Testing a 2-RDM bound against second-order perturbation theory: one C–C σ bond and two C–H σ bonds of morpholine with its C5–H14 bond stretched to 1.75 Å

Morpholine (C₄H₉NO, SMILES C1COCCN1, with its heavy atoms numbered from the left), with its C5–H14 bond stretched from 1.09 to 1.75 Å. Bond lengths in Å: C4–C5 1.53; C5–H13 1.09. We keep 6 electrons in 6 localized RHF/6-31G* orbitals, and freeze the other 42. Filled in the mean field: 1 = σ(C4–C5), 2 = σ(C5–H13), 3 = σ(C5–H14). Empty: 4 = σ*(C5–H14), 5 = σ*(C4–C5), 6 = σ*(C5–H13).

H = Σ h_pq E_pq + ½ Σ (pq|rs)(E_pq E_rs − δ_qr E_ps), where E_pq = a_p†a_q + b_p†b_q, and a and b annihilate up and down electrons. Our bounds are for this finite model, defined by these rounded integrals, with h_pq = h_qp, (pq|rs) = (qp|rs) = (rs|pq) and all others zero. Repulsion integrals under 15 were replaced by their mean field. All energies are in millihartree.
h11 = −2958, h22 = −2904, h33 = −2306, h44 = −2128, h55 = −1984, h66 = −1986, h12 = −160, h13 = −76, h14 = −21, h15 = 311, h16 = −60, h23 = −79, h24 = −49, h25 = 64, h26 = −317, h34 = −430, h35 = 47, h36 = −21, h45 = −23, h46 = 23, h56 = −25
(11|11) = 719, (11|22) = 406, (11|33) = 343, (11|44) = 388, (11|55) = 634, (11|66) = 412, (22|22) = 708, (22|33) = 342, (22|44) = 393, (22|55) = 408, (22|66) = 643, (33|33) = 507, (33|44) = 500, (33|55) = 337, (33|66) = 340, (44|44) = 538, (44|55) = 385, (44|66) = 393, (55|55) = 612, (55|66) = 412, (66|66) = 638
(13|13) = 16, (14|14) = 21, (15|15) = 151, (16|16) = 18, (24|24) = 23, (25|25) = 19, (26|26) = 157, (34|34) = 160, (45|45) = 21, (46|46) = 21, (56|56) = 21
(11|12) = 16, (11|25) = −32, (11|26) = 93, (11|34) = 115, (11|35) = −31, (11|36) = −15, (11|46) = −27, (22|12) = 20, (22|14) = −15, (22|15) = −91, (22|16) = 30, (22|34) = 117, (22|36) = 25, (22|45) = 30, (33|13) = 23, (33|14) = 25, (33|15) = −64, (33|23) = 22, (33|24) = 24, (33|26) = 66, (33|56) = 16, (44|13) = 18, (44|14) = 19, (44|15) = −89, (44|23) = 18, (44|24) = 19, (44|26) = 91, (44|34) = 17, (44|56) = 16, (55|25) = −23, (55|26) = 96, (55|34) = 115, (55|35) = −24, (55|46) = −20, (66|15) = −97, (66|16) = 21, (66|34) = 119, (66|36) = 20, (66|45) = 23
(13|14) = 17, (13|15) = −16, (14|45) = −18, (15|26) = −41, (15|34) = −43, (16|56) = −17, (23|24) = 17, (24|46) = 18, (25|56) = 16, (26|34) = 44, (36|46) = 15

To see why a bound on the energy E of the lowest singlet is loose, we weaken the correlation. Let F = Σ ε_p n_p, where ε is the diagonal of the Fock matrix, and replace H by F + λ(H − F). Does the bound get the energy right to second order in λ, and which conditions make it do so? The variational 2-RDM (two-electron reduced density matrix) lower bound, or bootstrap, is a semidefinite program. Its unknowns are the one- and two-body moments (expectation values), and it minimizes ⟨H⟩ under conditions that the true state meets. The moments that it finds, the minimizer, need not be those of any state. They can be taken real, and averaged over spin rotations. We start with the sum rules ⟨N⟩ = 6, ⟨E_pq N⟩ = 6⟨E_pq⟩ and ⟨S²⟩ = 0, and with ⟨O†O⟩ ≥ 0 for every O that removes two electrons (the P condition), adds two (Q) or moves one (G). At each step we try further conditions, shortlist them by their results, and from that list keep the cheapest that gains at least three quarters as much as the best, as λ → 0 when we aim at weak coupling and otherwise at λ = 1.

For orbital 1, say, α1 = a1†a1, β1 = b1†b1, α1′ = 1 − α1, n1 = E11, m1 = 2 − n1, S1 is its spin, and z1, s1 and d1 project on zero, single and double occupation. A configuration lists the number of electrons in each orbital. The upper bound comes from a trial state, here the lowest singlet eigenvector, at −10138.906. Its main configurations, with their weights rounded down, are 222000 94.0%, 220200 4.0%, 202002 0.71%, 022020 0.60%, 211101 0.13%, 121110 0.12%. Numbers are computed in floating point unless they are called proved. Proved bounds are rounded outwards. Unproved energies and gains can be off by 1 in their last digit, as we round them so that they add up. Working uses the printed numbers, an expectation value given without working uses the unrounded moments, and a 0 may be a small number rounded.

The ε_p = h_pp + Σ_i [2(pp|ii) − (pi|pi)], summed over filled i, are −757, −700, −445, 230, 604 and 629. The mean-field determinant has ⟨H⟩ = −10070.
Second-order perturbation theory lowers the energy by λ² times the sum over excitations of a squared matrix element divided by the rise in F. That is 160²/1350 ≈ 18.96 for 33→44, 157²/2658 ≈ 9.27 for 22→66, 151²/2722 ≈ 8.38 for 11→55, 4·44²/2004 ≈ 3.86 for 23→46, 4·43²/2036 ≈ 3.63 for 13→45, 4·41²/2690 ≈ 2.50 for 12→56, 23²/1860 ≈ 0.28 for 22→44, 21²/1974 ≈ 0.22 for 11→44 and 0.27 for the rest, which add up to 47.37.

At λ = 1, ½ and ¼, the lowest singlet's energy less the determinant's, divided by λ², is −68.906, −55.602 and −51.068. The gaps that P, Q and G leave, divided by λ², are 2.877, 1.285 and 0.870. Their limit as λ → 0 comes from another semidefinite program, for the first- and second-order changes in the moments, and is 0.608. It isn't zero, so P, Q and G get even the second-order energy wrong.

Step 1. We aim at weak coupling, and look at λ = ¼, with the lowest eigenvector there as the trial state. We show a few of the moments, rounded, in units of 10⁻⁵. We mostly pick ones that differ a lot from the trial state's, or that a test below depends on.
moment | meaning | trial state | minimizer
d4 | σ*(C5–H14) doubly occupied | 111 | 115
n4 | electrons in σ*(C5–H14) | 246 | 247
m1m3 | holes in σ(C4–C5) times holes in σ(C5–H14) | 11 | 61
n4n5 | electrons in σ*(C5–H14) times electrons in σ*(C4–C5) | 11 | 60
S4·S5 | spin correlation of σ*(C5–H14) and σ*(C4–C5) | 0 | 8
E41² | a pair from σ(C4–C5) to σ*(C5–H14) | −526 | −920
E42² | a pair from σ(C5–H13) to σ*(C5–H14) | −631 | −1028
Against the trial state, the minimizer changes the terms of H that move no electrons by +0.063. Among the others, it saves most on moving a pair from σ(C5–H13) to σ*(C5–H14) (−0.023), then a pair from σ(C4–C5) to σ*(C5–H14) (−0.021), then a pair from σ(C4–C5) to σ*(C5–H13) (−0.018).
With K = n4 + n5 + n6 electrons excited, ⟨K(K − 1)⟩/⟨K⟩ would be 1 for double excitations alone. It is 1.00 in the trial state and 1.61 in the minimizer, whose excitations come in larger bunches.

To leading order, a double excitation's probability is the square of its amplitude, the moment that moves two electrons from given filled to given empty spin orbitals. So the sum of those squares, divided by half the number of excited electrons, should be at most 1 to that order. It is 0.999 in the trial state and 1.026 in the minimizer, which gets more amplitude than it pays for in excited electrons.

To find the numbered tests, we scan thousands of simple inequalities at the minimizer, and pick a few that it breaks, favouring short ones with a large estimated gain.

(1) An odd number of electrons in σ(C5–H14) leaves a net spin. With Y = m3 − 1 and T = S3 + 2 S4, Y + 2Tz is odd, so its square is at least 1, and averaging over rotations gives 3Y² + 4T² ≥ 3.
⟨Y²⟩ = ⟨1 − m3 + 2 z3⟩ = 100000 − 246 + 2(110) = 99974
⟨T²⟩ = ⟨¾ s3 + 3 s4 + 4 S3·S4⟩ = ¾(26) + 3(17) + 4(−16) = 6.5
⟨3Y² + 4T² − 3⟩ = 3(99974) + 4(6.5) − 300000 = −52, which is impossible. The trial state gives 0.6.

(2) W = 3 S3·S4 − S4·S5 vanishes unless σ*(C5–H14) has an unpaired electron. If only orbital 3 has one too, W ≥ −9/4, and if only 5 has, W ≥ −¼. If both have, W is ½ in the quartet and −½ ± ½√13 in the doublets. So, rounding down, W ≥ −(19/8) s4.
⟨(19/8) s4 + 3 S3·S4 − S4·S5⟩ = (19/8)(17) + 3(−16) − 8 ≈ −15.6, which is impossible. The trial state gives 3.

Erdahl's T1 condition is ⟨O†O + OO†⟩ ≥ 0 for any sum O of products of three annihilators. The three-body terms cancel. T2 is like T1, but for products of a creator followed by two annihilators. T2′ extends T2 by letting each of its two squares add its own single annihilators, on any of the same orbitals, to O. Three sets in braces give the orbitals for each of O's three factors. Doublet or quartet limits O to that spin. We can ask that a few orbitals have a positive reduced density matrix, with only the electron numbers and spins that the other orbitals can complete. Its higher moments are new unknowns, shared with any other condition on those orbitals.
A condition's cost is its number of Lagrange multipliers: one for an equation or inequality, and r(r + 1)/2 for each spin block with r rows, which makes 2034 for P, Q and G.
Several candidates are chosen in advance, with each factor on all the filled or all the empty orbitals. They include two blocks of T2′ that we already expect, together, to get the second order right. To search for good orbitals for another condition, we estimate the gains of many choices at the λ that we look at, solve with up to three of the most promising, and list the best at that λ. Other candidates may just take the orbitals of a numbered test. In all we solve with 17 conditions, and list 12.
condition | cost | gap/λ² at 1 | at ½ | at ¼ | as λ → 0
T2 on {4}†{3}{4} | 4 | 2.872 | 1.157 | 0.721 | 0.445
(1) for every choice of orbitals | 30 | 2.872 | 1.087 | 0.596 | 0.300
density matrix of {3,4,5} | 105 | 2.532 | 0.963 | 0.574 | 0.341
T2 on {4,5,6}†{1,2,3}{1,2,3} | 423 | 2.877 | 1.285 | 0.870 | 0.608
quartet T2 on {1,4,5,6}†{1,4,5,6}{3,4,5,6} | 820 | 2.142 | 0.748 | 0.422 | 0.265
T2′ on {1,2,3}†{4,5,6}{4,5,6} | 825 | 2.467 | 0.657 | 0.253 | 0.060
T2′ on {4,5,6}†{1,2,3}{1,2,3} | 825 | 2.644 | 0.892 | 0.435 | 0.146
T2′ on {1,3,4,5}†{1,3}{4,5} | 956 | 2.509 | 0.989 | 0.603 | 0.377
T2′ on {1,2,3}†{4,5,6}{4,5,6} plus T2′ on {4,5,6}†{1,2,3}{1,2,3} | 1650 | 2.414 | 0.650 | 0.236 | 0.000
T2 on {4,5,6}†{1,2,3}{4,5,6} | 1863 | 2.143 | 0.782 | 0.454 | 0.284
T2 on {1,2,3}†{1,2,3}{4,5,6} | 1863 | 2.103 | 0.721 | 0.381 | 0.209
doublet T1 | 2485 | 0.682 | 0.173 | 0.059 | 0.016
The cheapest that gets the second order right, to these digits, is T2′ on {1,2,3}†{4,5,6}{4,5,6} plus T2′ on {4,5,6}†{1,2,3}{1,2,3}. We keep T2′ on {1,2,3}†{4,5,6}{4,5,6}.

Step 2. We aim at weak coupling, and look at λ = ¼, with the lowest eigenvector there as the trial state. The unit is now 10⁻⁶.
moment | meaning | trial state | minimizer
m1m3 | holes in σ(C4–C5) times holes in σ(C5–H14) | 113 | 605
m2n6 | holes in σ(C5–H13) times electrons in σ*(C5–H13) | 1201 | 1229
m3n5 | holes in σ(C5–H14) times electrons in σ*(C4–C5) | 113 | 657
n5n6 | electrons in σ*(C4–C5) times electrons in σ*(C5–H13) | 60 | 424
E51² | a pair from σ(C4–C5) to σ*(C4–C5) | −29922 | −30148
⟨K(K − 1)⟩/⟨K⟩ is 1.58, against 1.00 in the trial state.

The ratio of squared amplitudes to excited pairs is now 0.999.

(3) An odd number of electrons in σ(C5–H13), σ*(C4–C5) and σ*(C5–H13) leaves a net spin. With Y = m2 + n5 − n6 − 1 and T = S2 − S5 + S6, Y + 2Tz is odd, so 3Y² + 4T² ≥ 3.
⟨Y²⟩ = ⟨1 − m2 − n5 + 3 n6 + 2 z2 + 2 d5 + 2 d6 + 2 m2n5 − 2 m2n6 − 2 n5n6⟩ = 1000000 − 729 − 632 + 3(702) + 2(275) + 2(235) + 2(264) + 2(280) − 2(1229) − 2(424) = 999547
⟨T²⟩ = ⟨¾ s2 + ¾ s5 + ¾ s6 − 2 S2·S5 + 2 S2·S6 − 2 S5·S6⟩ = ¾(179) + ¾(163) + ¾(174) − 2(5) + 2(−131) − 2(−1) = 117
⟨3Y² + 4T² − 3⟩ = 3(999547) + 4(117) − 3000000 = −891, which is impossible. The trial state gives 151.

(4) This tests the amplitude for moving an electron from σ(C4–C5) to σ*(C5–H14) with the T2′ operators u = E13a4, v = E14a3 and w = m2a3, writing (u,v) for ⟨u†v + vu†⟩.
(u,u) = ⟨m3 − ½ m1m3 + ½ m1n4 − ½ m3n4 − 2 S1·S3⟩ = 2435 − ½(605) + ½(492) − ½(4638) − 2(50) = −40.5, which is already impossible
(v,v) = ⟨m3 − ½ m1m3 + ½ m1n4 − ½ m3n4 − 2 S1·S4⟩ = 2435 − ½(605) + ½(492) − ½(4638) − 2(−50) = 159.5
(w,w) = ⟨m2 + 2 z2⟩ = 729 + 2(275) = 1279
(u,v) = ⟨−½ m3 + ¼ m1m3 − ¼ m1n4 + ¼ m3n4 + S1·S3 + S1·S4 − S3·S4⟩ = −½(2435) + ¼(605) − ¼(492) + ¼(4638) + 50 + (−50) − (−172) ≈ 142
(u,w) = ⟨−½ E41m2⟩ = −½(−318) = 159
(v,w) = ⟨E41m2⟩ = −318
For O = 5u − 3v − w, (O,O) = 25(−40.5) + 9(159.5) + 1279 − 30(142) − 10(159) + 6(−318) = −6056, which is impossible. The trial state gives 2406.

We solve with 12 conditions, and list 8.
condition | cost | gap/λ² at 1 | at ½ | at ¼ | as λ → 0
(4) with any coefficients | 6 | 2.423 | 0.640 | 0.246 | 0.060
density matrix of {2,5,6} | 105 | 2.230 | 0.573 | 0.207 | 0.035
quartet T1 | 210 | 2.171 | 0.574 | 0.225 | 0.060
T1 on {1,2,3}{4,5,6}{4,5,6} | 423 | 2.071 | 0.536 | 0.214 | 0.060
T2′ on {4,5,6}†{1,2,3}{1,2,3} | 825 | 2.414 | 0.650 | 0.236 | 0.000
T1 on {3,4}{1,2,3,5,6}{1,2,4,5,6} | 1411 | 1.273 | 0.379 | 0.167 | 0.060
T2′ on {1,3,4,5}†{5,6}{1,2,5} | 1806 | 1.978 | 0.513 | 0.204 | 0.051
T2 on {2,3,4,5,6}†{1,6}{2,5,6} | 1865 | 1.928 | 0.455 | 0.175 | 0.041
The cheapest that gets the second order right, to these digits, is T2′ on {4,5,6}†{1,2,3}{1,2,3}. We keep T2′ on {4,5,6}†{1,2,3}{1,2,3}.

Step 3. We aim at full strength, and look at λ = 1. The unit is now 10⁻⁴.
moment | meaning | trial state | minimizer
m1m3 | holes in σ(C4–C5) times holes in σ(C5–H14) | 30 | 174
m3n5 | holes in σ(C5–H14) times electrons in σ*(C4–C5) | 30 | 183
n5n6 | electrons in σ*(C4–C5) times electrons in σ*(C5–H13) | 13 | 114
S4·S5 | spin correlation of σ*(C5–H14) and σ*(C4–C5) | 0 | 11
E51² | a pair from σ(C4–C5) to σ*(C4–C5) | −1600 | −1675
Against the trial state, the minimizer changes the terms of H that move no electrons by +4.65. Among the others, it saves most on moving a pair from σ(C4–C5) to σ*(C4–C5) (−1.13), then a pair from σ(C5–H13) to σ*(C5–H13) (−0.79), then two electrons from σ(C5–H13) and σ(C5–H14) to σ*(C5–H14) and σ*(C5–H13) (−0.66).
⟨K(K − 1)⟩/⟨K⟩ is 1.58, against 1.06 in the trial state.

(5) The spin of σ*(C5–H14) can couple to σ*(C4–C5) only while that holds one electron, and S4·S5 is −¾ in a singlet and ¼ in a triplet. So S4·S5 ≤ ¼ s5.
⟨¼ s5 − S4·S5⟩ = ¼(24) − 11 = −5, which is impossible. The trial state gives 6.1. Mixing in 5/11.1 ≈ 45% of the trial state would repair it, so alone it can close at most that much of the gap.

(6) This tests the amplitude for moving a pair from σ*(C4–C5) to σ*(C5–H13) with the T2 operators u = a5†a2a6, v = b1†b2a6 and w = b6†a2b5.
(u,u) = ⟨α2α5′α6 + α2′α5α6′⟩ = ⟨½ n6 + ¼ m2n5 − ¼ m2n6 − ¼ n5n6 − ⅓ S2·S5 + ⅓ S2·S6 − ⅓ S5·S6⟩ = ½(197) + ¼(88) − ¼(369) − ¼(114) − ⅓(5) + ⅓(−16) − ⅓(−5) ≈ −5.6, which is already impossible
(v,v) = ⟨β1′β2α6 + β1β2′α6′⟩ = ⟨½ m2 − ¼ m1m2 + ¼ m1n6 − ¼ m2n6 − ⅓ S1·S2 + ⅓ S1·S6 − ⅓ S2·S6⟩ = ½(207) − ¼(88) + ¼(118) − ¼(369) − ⅓(−4) + ⅓(4) − ⅓(−16) = 26.75
(w,w) = ⟨α2β5β6′ + α2′β5′β6⟩ = ⟨½ n5 − ¼ m2n5 + ¼ m2n6 − ¼ n5n6 − ⅓ S2·S5 + ⅓ S2·S6 − ⅓ S5·S6⟩ = ½(178) − ¼(88) + ¼(369) − ¼(114) − ⅓(5) + ⅓(−16) − ⅓(−5) ≈ 125
(u,v) = ⟨a5†b2†b1a2⟩ = ⟨−⅙ E51m2 + ⅓ E52E21⟩ = −⅙(−2) + ⅓(−24) ≈ −7.7
(u,w) = ⟨a6†b6†b5a5⟩ = ⟨½ E65²⟩ = ½(56) = 28
(v,w) = 0
For O = 4u + v − w, (O,O) = 16(−5.6) + 26.75 + 125 + 8(−7.7) − 8(28) − 2(0) ≈ −223, which is impossible. The trial state gives 97.

Braces limit O to some orbitals.
We solve with 7 conditions, and list 6.
condition | cost | gap/λ² at 1 | at ½ | at ¼ | as λ → 0
(5) alone | 1 | 2.404 | 0.648 | 0.236 | 0.000
quartet T1 | 210 | 2.114 | 0.561 | 0.204 | 0.000
density matrix of {1,2,5,6} | 860 | 1.557 | 0.281 | 0.060 | 0.000
T2 on {1,2,3}†{1,2,3}{4,5,6} | 1863 | 1.945 | 0.539 | 0.202 | 0.000
T2 on {1,2,5,6} | 2380 | 1.842 | 0.411 | 0.141 | 0.000
all of T1 | 2695 | 0.596 | 0.146 | 0.050 | 0.000
We keep all of T1.

Step 4. We aim at full strength, and look at λ = 1.
moment | meaning | trial state | minimizer
m1m2 | holes in σ(C4–C5) times holes in σ(C5–H13) | 15 | 27
m1n6 | holes in σ(C4–C5) times electrons in σ*(C5–H13) | 17 | 29
n5n6 | electrons in σ*(C4–C5) times electrons in σ*(C5–H13) | 13 | 21
E51E43 | electrons from σ(C4–C5) to σ*(C4–C5) and from σ(C5–H14) to σ*(C5–H14) | 727 | 765
E62E43 | electrons from σ(C5–H13) to σ*(C5–H13) and from σ(C5–H14) to σ*(C5–H14) | −750 | −794
Against the trial state, the minimizer changes the terms of H that move no electrons by +1.27. Among the others, it saves most on moving two electrons from σ(C5–H13) and σ(C5–H14) to σ*(C5–H14) and σ*(C5–H13) (−0.39), then two electrons from σ(C4–C5) and σ(C5–H14) to σ*(C5–H14) and σ*(C4–C5) (−0.32), then a pair from σ(C4–C5) to σ*(C4–C5) (−0.30).

We solve with 7 conditions, and list 6.
condition | cost | gap/λ² at 1 | at ½ | at ¼ | as λ → 0
T1 on {1,2,3}{4,5,6}{4,5,6} | 423 | 0.596 | 0.146 | 0.050 | 0.000
density matrices of {1,3,4,5} and {3,4,5,6} | 1720 | 0.535 | 0.104 | 0.029 | 0.000
T2 on {4,5,6}†{1,2,3}{4,5,6} | 1863 | 0.577 | 0.144 | 0.050 | 0.000
T2 on {1,2,3}†{1,2,3}{4,5,6} | 1863 | 0.587 | 0.145 | 0.050 | 0.000
quartet T2 | 4095 | 0.520 | 0.093 | 0.025 | 0.000
T2′ on {2,3,4,6}†{1,4,6}{1,2,3,4,6} | 5131 | 0.577 | 0.115 | 0.032 | 0.000
We keep the density matrices of {1,3,4,5} and {3,4,5,6}.

At λ = 1 the gap is now 0.535, and the error in the second-order energy has gone from 0.608 to 0.000. Leaving out each addition in turn would lose 0.037, 0.010, 0.834 and 0.061 at λ = 1. For comparison, P, Q and G would leave 0.667 with all of T1 at a cost of 2695, or 0.064 with all of T2′ at a cost of 30201.

For the conditions that we kept, the Lagrange multipliers write H as a constant plus terms with nonnegative expectation values (a sum-of-squares certificate, too long to print). Rounding them and the trial state, checking in exact arithmetic and rounding the result outwards proves −10139.442 ≤ E ≤ −10138.905.
Evaluating the certificate in the trial state shows where the remaining gap is, rounded so as to add up: 0.019 in P, 0.010 in Q, 0.268 in G, 0.018 in T2′ on {1,2,3}†{4,5,6}{4,5,6}, 0.019 in T2′ on {4,5,6}†{1,2,3}{1,2,3}, 0.109 in all of T1 and 0.092 in the density matrices of {1,3,4,5} and {3,4,5,6}.